Density-matrix bounds for HBP⁻ as the orbital space grows

The model geometry is linear, with these bond lengths in Å: B–P 1.68; B–H 1.21. H(M) is the Coulomb Hamiltonian of 10 electrons in the 5 highest filled orbitals of restricted Hartree–Fock/cc-pVDZ and the first M − 5 of their MP2 natural virtual orbitals, with 6 inner orbitals (4 a₁, 1 b₁, 1 b₂) kept full. This finite model is defined by its integrals in double precision, and its lower bounds say nothing about the continuum.

Orbitals (C2v labels; main atomic weights; outer means beyond the valence shells):
1 (a₁): σ(B–P); P 3s 52%, B 2s 28%
2 (a₁): σ(B–H); H 1s 43%, B 2p 31%
3 (a₁): σ(B–P); P 3p 59%, P 3s 18%
4 (b₁), 5 (b₂): π(B–P); P 3p 63%, B 2p 36%
6 (b₁), 7 (b₂): π*(B–P); B 2p 60%, P 3p 36%
8 (a₁): σ*(B–P); B 2s 33%, P 3p 32%, non-valence 14%
9 (a₁): partly outer σ
10 (b₁), 11 (b₂): outer π

E(M) is its lowest singlet eigenvalue, in millihartree (mEh) from the Hartree–Fock determinant Φ, at −365.9730 hartree. How tight are the lower bounds at M = 7, 8, 9 and 11, and does a bound for one space hold in the next?

Energy bounds are rounded outwards (lower ones down, upper ones up), and the tabulated MP2, CCSD and CCSD(T) energies towards E. The gaps and percentages that follow come from the printed numbers.

⟨H⟩ is linear in the one- and two-electron density matrices (the moments), so its minimum under conditions that every state obeys is a lower bound, here certified in interval arithmetic. The minimizing moments are called the optimum. With annihilators a, occupations n = a†a and their total N, ⟨B†B⟩ ≥ 0 for any linear combination B of monomials aa (D), a†a† (Q) or a†a (G). For aaa (T1) or a†aa (T2), the three-electron terms cancel in ⟨B†B + BB†⟩ ≥ 0. The moments are spin-invariant, and obey the sum rules ⟨X(N − 10)⟩ = ⟨XS_z⟩ = 0 for X = 1 or a†a.

The MP2 occupations of orbitals 6 to 11 are 0.055, 0.055, 0.028, 0.016, 0.012, 0.012. Full CI gives the trial states Ψ, which are numerically exact.
M | determinants | totally symmetric singlet functions | distinct moments | E ≤
7 | C(7,5)² = 441 | 60 | 209 | −49.246
8 | C(8,5)² = 3,136 | 328 | 352 | −76.007
9 | C(9,5)² = 15,876 | 1,436 | 570 | −88.626
11 | C(11,5)² = 213,444 | 15,548 | 1,111 | −115.282

Lower bounds, each with its gap over the correlation energy −E(M) and its seconds:
M | DQ | DQG | DQG+T1 | DQG+T1+T2
7 | −157.3 (219%, 0.06) | −51.36 (4.3%, 0.1) | −50.882 (3.3%, 0.2) | −49.630 (0.78%, 0.6)
8 | −412 (442%, 0.05) | −83.06 (9.3%, 0.1) | −80.18 (5.5%, 0.2) | −76.501 (0.65%, 1.5)
9 | −572 (545%, 0.1) | −108.16 (22%, 0.2) | −97.16 (9.6%, 0.7) | −89.375 (0.85%, 5.6)
11 | −1227 (964%, 0.7) | −151.9 (32%, 0.9) | −131.53 (14%, 2.3) | −116.508 (1.1%, 23)

At M = 7 (moments are uncertified), the DQG optimum violates T1, for example on orbitals 5 [π(B–P)] and 6, 7 [π*(B–P)]. Take B₁ = a₇↑a₆↑a₅↓ and B₂ = a₇↑a₆↓a₅↑ (braces are anticommutators).
rounded mean of | Ψ | DQG
{B₁†, B₁} = n₅↓n₆↑n₇↑ + (1−n₅↓)(1−n₆↑)(1−n₇↑) = 1 − n₅↓ − n₆↑ − n₇↑ + n₅↓n₆↑ + n₅↓n₇↑ + n₆↑n₇↑ | 0.00675 | 0.00647
{B₂†, B₂} = n₅↑n₆↓n₇↑ + (1−n₅↑)(1−n₆↓)(1−n₇↑) | 0.00171 | 0.00287
{B₁†, B₂} = [n₇↑ + (1−n₇↑)]a†₅↓a†₆↑a₆↓a₅↑ = a†₅↓a†₆↑a₆↓a₅↑ | 0.00317 | 0.00452
In the last column the cross term's size exceeds the Cauchy–Schwarz limit √(0.00647×0.00287) = 0.00431. For B = 2B₁ − 3B₂, ⟨B†B + BB†⟩ = 4×0.00647 + 9×0.00287 − 12×0.00452 = −0.00253, against 0.00435 in Ψ. Alone, this 2×2 block gains next to nothing.

At M = 7, the DQG optimum violates T2, for example on orbitals 4, 5 [π(B–P)] and 7 [π*(B–P)]. Take B₁ = a†₄↓a₇↓a₅↑ and B₂ = a†₄↑a₇↑a₅↑.
rounded mean of | Ψ | DQG
{B₁†, B₁} = (1−n₄↓)n₅↑n₇↓ + n₄↓(1−n₅↑)(1−n₇↓) = n₄↓ − n₄↓n₅↑ − n₄↓n₇↓ + n₅↑n₇↓ | 0.0070 | 0.0050
{B₂†, B₂} = (1−n₄↑)n₅↑n₇↑ + n₄↑(1−n₅↑)(1−n₇↑) | 0.0020 | 0.0013
{B₁†, B₂} = −[n₅↑ + (1−n₅↑)]a†₄↑a†₇↓a₇↑a₄↓ = −a†₄↑a†₇↓a₇↑a₄↓ | −0.0032 | −0.0045
In the last column the cross term's size exceeds the Cauchy–Schwarz limit √(0.0050×0.0013) = 0.0025. For B = B₁ + B₂, ⟨B†B + BB†⟩ = 0.0050 + 0.0013 − 2×0.0045 = −0.0027, against 0.0026 in Ψ. Alone, this 2×2 block gives E ≥ −51.33, closing 1.4% of the gap.

At M = 8, the DQG optimum violates T1, for example on orbitals 1, 3 [σ(B–P)] and 8 [σ*(B–P)]. Take B₁ = a₈↑a₁↓a₁↑ and B₂ = a₈↑a₃↑a₁↓.
rounded mean of | Ψ | DQG
{B₁†, B₁} = n₁↑n₁↓n₈↑ + (1−n₁↑)(1−n₁↓)(1−n₈↑) = 1 − n₁↑ − n₁↓ − n₈↑ + n₁↑n₁↓ + n₁↑n₈↑ + n₁↓n₈↑ | 0.0103 | 0.0096
{B₂†, B₂} = n₁↓n₃↑n₈↑ + (1−n₁↓)(1−n₃↑)(1−n₈↑) | 0.0029 | 0.0001
{B₁†, B₂} = −[n₁↓n₈↑ − (1−n₁↓)(1−n₈↑)]a†₁↑a₃↑ = (1 − n₁↓ − n₈↑)a†₁↑a₃↑ | 0.0035 | 0.0038
In the last column the cross term's size exceeds the Cauchy–Schwarz limit √(0.0096×0.0001) = 0.0010. For B = B₁ − 2B₂, ⟨B†B + BB†⟩ = 0.0096 + 4×0.0001 − 4×0.0038 = −0.0052, against 0.0079 in Ψ. Alone, this 2×2 block gives E ≥ −82.97, closing 1.3% of the gap.

At M = 8, the DQG optimum violates T2, for example on orbitals 3 [σ(B–P)], 6 [π*(B–P)] and 8 [σ*(B–P)]. Take B₁ = a†₃↓a₈↑a₆↑ and B₂ = a†₆↓a₈↑a₃↑.
rounded mean of | Ψ | DQG
{B₁†, B₁} = (1−n₃↓)n₆↑n₈↑ + n₃↓(1−n₆↑)(1−n₈↑) = n₃↓ − n₃↓n₆↑ − n₃↓n₈↑ + n₆↑n₈↑ | 0.9501 | 0.9500
{B₂†, B₂} = n₃↑(1−n₆↓)n₈↑ + (1−n₃↑)n₆↓(1−n₈↑) | 0.0056 | 0.0022
{B₁†, B₂} = −[n₈↑ + (1−n₈↑)]a†₆↑a†₆↓a₃↓a₃↑ = −a†₆↑a†₆↓a₃↓a₃↑ | 0.0436 | 0.0588
In the last column the cross term's size exceeds the Cauchy–Schwarz limit √(0.9500×0.0022) = 0.0457. For B = B₁ − 12B₂, ⟨B†B + BB†⟩ = 0.9500 + 144×0.0022 − 24×0.0588 = −0.1444, against 0.7101 in Ψ. Alone, this 2×2 block gives E ≥ −83.03, closing 0.4% of the gap.

The best bounds enclose the fall in E at each step. The last two columns name the first trial state that lies below the smaller space's lower bound.
step | at least | at most | undercuts DQG | undercuts DQ
7 → 8 | −49.630 − (−76.007) = 26.377 | −49.246 − (−76.501) = 27.255 | M = 8 | none here
8 → 9 | −76.501 − (−88.626) = 12.125 | −76.007 − (−89.375) = 13.368 | M = 9 | none here
9 → 11 | −89.375 − (−115.282) = 25.907 | −88.626 − (−116.508) = 27.882 | M = 11 | none here
So a bound does not carry over: the best one for M = 7, 8 or 9 is provably false in the next space.

Floating-point approximations, and the side of E(M) on which the bounds put them:
M | MP2 | CCSD | CCSD(T)
7 | −38.2 above | −48.24 above | −48.84 above
8 | −67.1 above | −74.44 above | −75.27 above
9 | −76.2 above | −86.66 above | −87.81 above
11 | −100.6 above | −112.5 above | −114.29 above
With all 26 virtual orbitals, MP2 gives −208.8.